Stark shift of methoxysilane at 80 kV/cm

Treat methoxysilane (SMILES CO[SiH3]) as a rigid rotor with principal axes a, b and c, ignoring nuclear spin. Its calculated dipole (B3LYP/def2-SVPD) is 0.53 D along the a axis and 0.93 D along the b axis. With no angular momentum about the field, a state is a function of the field's direction n = (x, y, z) in the frame (a, b, c). In GHz, with its rounded rotational constants, a coupling of 0.5034 per D·kV/cm and L = −i n×∇ on the unit sphere,

H = 34.6 L_x² + 5.42 L_y² + 5.12 L_z² − 21.3x − 37.5y.

Bound its lowest eigenvalue E, and how well 80 kV/cm orients the dipole. All claims are about this model, not about experiment.

Bounds, including derived ones and any figure marked "at least", are rounded outwards (lower ones down, upper ones up), and the field term's minimum is rounded down. Gaps and percentages come from the printed bounds.

The field term alone gives E ≥ −43.1271. To use the kinetic energy, take Barta's bound E ≥ min Hψ/ψ with ψ = exp(k·n). The linear part of this local energy is (10.54k_x − 21.3)x + (39.72k_y − 37.5)y, when k_z = 0, and the rest is −34.6(n×k)_x² − 5.42(n×k)_y² − 5.12(n×k)_z². Cancelling the linear part, with k ≈ (2.02, 0.944, 0), proves E ≥ −53.0, worse than before. The better choice k = (0.7, 0.6, 0) has

Hψ/ψ ≈ −13.922x − 13.668y − 1.843x² + 4.301xy − 2.509y² − 15.112z².

Add 15.12(x² + y² + z² − 1), which is zero, and complete the squares:

13.28(x + 0.162y − 0.5243)² + 12.26(y − 0.4654)² + 0.0082z² − 21.425.

Done in exact fractions, this gives E ≥ −21.43.

From above, k = (1.1, 0.76, 0) has |⟨n⟩| = coth 2|k| − 1/(2|k|) = 0.635592, with |k| = 1.33701, and energy (0.635592/1.33701)(5.27·1.1² + 19.86·0.76² − 21.3·1.1 − 37.5·0.76). Hence E ≤ −16.20.

For a convergent ladder, keep the spherical harmonics up to J, and within the rest replace the field term by its minimum, about −43.1271. That lowers H and leaves only shell J + 1 coupled; higher shells lie above 5.12(J + 2)(J + 3) − 43.1271. At J = 0 the coupled levels solve E = −21.3²/[3(−32.59 − E)] − 37.5²/[3(−3.41 − E)], the rest of shell 1 lies at −3.11, and the bound is the least of all these.

J | lower | Ritz (upper) | gap/|E| | time
0 | −39 | 0 | 237% | 5 ms
1 | −20.0 | −14.6 | 33% | 5 ms
2 | −16.52 | −16.36 | 0.97% | 5 ms
3 | −16.4565 | −16.4534 | 0.019% | 5 ms
4 | −16.455536 | −16.455500 | 0.00022% | 8 ms
5 | −16.455529 | −16.455527 | 1.2×10⁻⁵% | 9 ms

So the exponentials miss E by 30% from below and 1.6% from above, and the ladder passes them at J = 1 and J = 2. Second-order perturbation theory, −(21.3²/10.54 + 37.5²/39.72)/3 = −26.15, is too low by at least 9.6. Harmonic libration about the field, with quanta 21.01 and 48.69, gives half their sum less 43.1271, or −8.28, too high by at least 8.1. Taken alone, the dipole along a gives [−9.1256, −9.1255] and the dipole along b gives [−10.247, −10.246]; their sum is too low by at least 2.9.

E is concave in the field, and its slope against the relative field is −√(21.3² + 37.5²)⟨cos⟩, for the angle between dipole and field. At 79.2 and 80.8 kV/cm it is at least −16.2057 and −16.70624, against at most −16.45552 midway. So (−16.2057 + 16.45552)/0.01 ≤ √(21.3² + 37.5²)⟨cos⟩ ≤ (−16.45552 + 16.70624)/0.01, and for methoxysilane ⟨cos⟩ lies in [0.5792, 0.5814]. The last Ritz state has ⟨n⟩ = (0.507, 0.38, 0), uncertified, for a dipole along (0.494, 0.87, 0). The next eigenvalue of this H, 10.54 above E without a field, lies in [4.751677, 4.751686] by the last row's matrices, which is 21.2072 to 21.2073 above it.

Gaps and ratios use the printed bounds unless stated. Intermediate decimals and uncertified values are each rounded from full precision. The comparisons with E use the table's best bounds, which are tighter than the worked exponentials'.